Lowest level of a polyomino of 14 squares with repulsive, free and hard walls

· · · · A ·
· · B C D ·
· · E F G H
I J K L · ·
· · M N · ·

In the union of these 14 unit squares, a particle has the energy ∫|∇ψ|² + ∮αψ², so that ∂ψ/∂n + αψ = 0 on the boundary. Here α = ∞ (hard, ψ = 0) along the top of IJ and the top of A; α = 0 (free, or Neumann) along the bottom of MN, the right of LN and the left of A; and α = 3 on every other wall. Bound the lowest eigenvalue λ, in the continuum. Also bound s = ∫ψ² over the walls with α = 3, for the normalized ground state.

Bounds are rounded outwards (lower ones down, upper ones up). Gaps and the bounds on s come from the printed numbers.

Along a straight run of squares, the energy per unit probability is at least the lowest level of an interval with the same length and end coefficients.

direction | runs | length | α at the ends | level ≥
along x | A | 1 | 0, 3 | 1.421
along x | BCD | 3 | 3, 3 | 0.741
along x | EFGH | 4 | 3, 3 | 0.455
along x | IJKL | 4 | 0, 3 | 0.131
along x | MN | 2 | 0, 3 | 0.455
along y | ADG | 3 | 3, ∞ | 0.893
along y | BEKM, CFLN | 4 | 0, 3 | 0.131
along y | H | 1 | 3, 3 | 3.906
along y | I, J | 1 | 3, ∞ | 6.030

No square's two runs are cheaper than K's, so slicing gives λ ≥ 0.262.

From above, try a piecewise bilinear ψ with these corner values:

 ·  ·  ·  ·  0  0  ·
 ·  ·  0  1  1  0  ·
 ·  ·  1  3  3  1  0
 0  0  0  7  5  0  0
 0  0  3 12 15  ·  ·
 ·  ·  4 14 18  ·  ·

Summed over A to N, ∫|∇ψ|² = (4 + 28 + 24 + 28 + 160 + 64 + 84 + 4 + 0 + 36 + 484 + 364 + 556 + 112)/6 = 974/3 and ∫ψ² = (4 + 70 + 156 + 70 + 346 + 760 + 222 + 4 + 0 + 36 + 1330 + 3598 + 2728 + 7888)/36 = 4303/9. The integral of ψ² is 79/3 where α = 3. So λ ≤ 3633/4303 ≤ 0.8443.

Hersch's method gives each shared edge its own number p, and adds p∫ψ² over that edge to the energy on one side and −p∫ψ² on the other, which changes nothing in total. Each square then separates into intervals with these Robin coefficients at their ends (α at walls), and λ is at least the lowest square's level. The table gives each interval's two coefficients and its ground state, with rounded constants and coordinates measured within the square, and adds up the exact levels, each rounded down.

square | x ends: ground state | y ends: ground state | level ≥
A | (0, 3): cos(1.19x) | (−1.23, ∞): sinh(0.850(1−y)) | 1.421 − 0.723 = 0.698
B | (3, −0.25): sin(1.00x + 0.32) | (−0.89, 3): sinh(0.576(1−y) + 0.19) | 1.007 − 0.332 = 0.675
C | (0.25, 0.29): cos(0.718x − 0.33) | (−0.68, 3): sin(0.396(1−y) + 0.13) | 0.516 + 0.157 = 0.673
D | (−0.29, 3): sin(0.968(1−x) + 0.31) | (−0.69, 1.23): sinh(0.512(1−y) + 0.44) | 0.936 − 0.263 = 0.673
E | (3, −0.39): sin(0.867x + 0.28) | (−0.51, 0.89): sinh(0.256(1−y) + 0.30) | 0.751 − 0.066 = 0.685
F | (0.39, 1.32): cos(1.17x − 0.32) | (−0.8, 0.68): cosh(0.831(1−y) + 1.2) | 1.365 − 0.691 = 0.674
G | (−1.32, 1.82): sinh(1.29(1−x) + 0.88) | (3, 0.69): sin(1.53y + 0.47) | −1.654 + 2.326 = 0.672
H | (−1.82, 3): sinh(1.79(1−x) + 0.69) | (3, 3): sin(1.98y + 0.58) | −3.222 + 3.906 = 0.684
I | (3, −2.32): sinh(2.31x + 1.0) | (3, ∞): sin(2.46(1−y)) | −5.356 + 6.030 = 0.674
J | (2.32, −2.31): sinh(2.31x + 3.1) | (3, ∞): sin(2.46(1−y)) | −5.336 + 6.030 = 0.694
K | (2.31, −0.45): sin(0.707x + 0.30) | (−0.2, 0.51): cos(0.434y + 0.43) | 0.499 + 0.188 = 0.687
L | (0.45, 0): cos(0.624(1−x)) | (−0.25, 0.8): cos(0.543y + 0.43) | 0.389 + 0.294 = 0.683
M | (3, −0.52): sin(0.704x + 0.23) | (0, 0.2): cos(0.433y) | 0.495 + 0.187 = 0.682
N | (0.52, 0): cos(0.664(1−x)) | (0, 0.25): cos(0.480y) | 0.441 + 0.230 = 0.671

Hence λ ≥ 0.671, set by N. Subdividing tightens this. Each row below uses the optimal p on its grid for the lower bound, and Rayleigh–Ritz with piecewise biquadratic functions for the upper one. Graded parts grow as 1:3:5:… from both ends.

parts per side | numbers p | functions | lower | upper | gap/upper | time
1 | 17 | 71 | 0.678 | 0.736 | 7.9% | 8 ms
2 equal | 90 | 255 | 0.690 | 0.725 | 4.8% | 20 ms
4 graded | 404 | 959 | 0.704 | 0.718 | 1.9% | 40 ms
8 graded | 1704 | 3711 | 0.7104 | 0.7150 | 0.64% | 0.2 s
16 graded | 6992 | 14591 | 0.7126 | 0.7143 | 0.24% | 0.9 s

If α = 3 is changed to β, the old ground state shows that the new level is at most 0.7143 + (β − 3)s.

β | lower | upper | hence
1.5 | 0.6098 | 0.6131 | s ≤ 0.0697
2.7 | 0.6977 | 0.7004 | s ≤ 0.0554
3.3 | 0.7243 | 0.7268 | s ≥ 0.0333
4.5 | 0.7611 | 0.7635 | s ≥ 0.0312

The best biquadratic trial state has s = 0.0438, with 54.7% along the left of M, 16.8% along the bottom of GH, 12.7% along the left of BE, 6.7% along the bottom of IJ and 9.1% along the other five.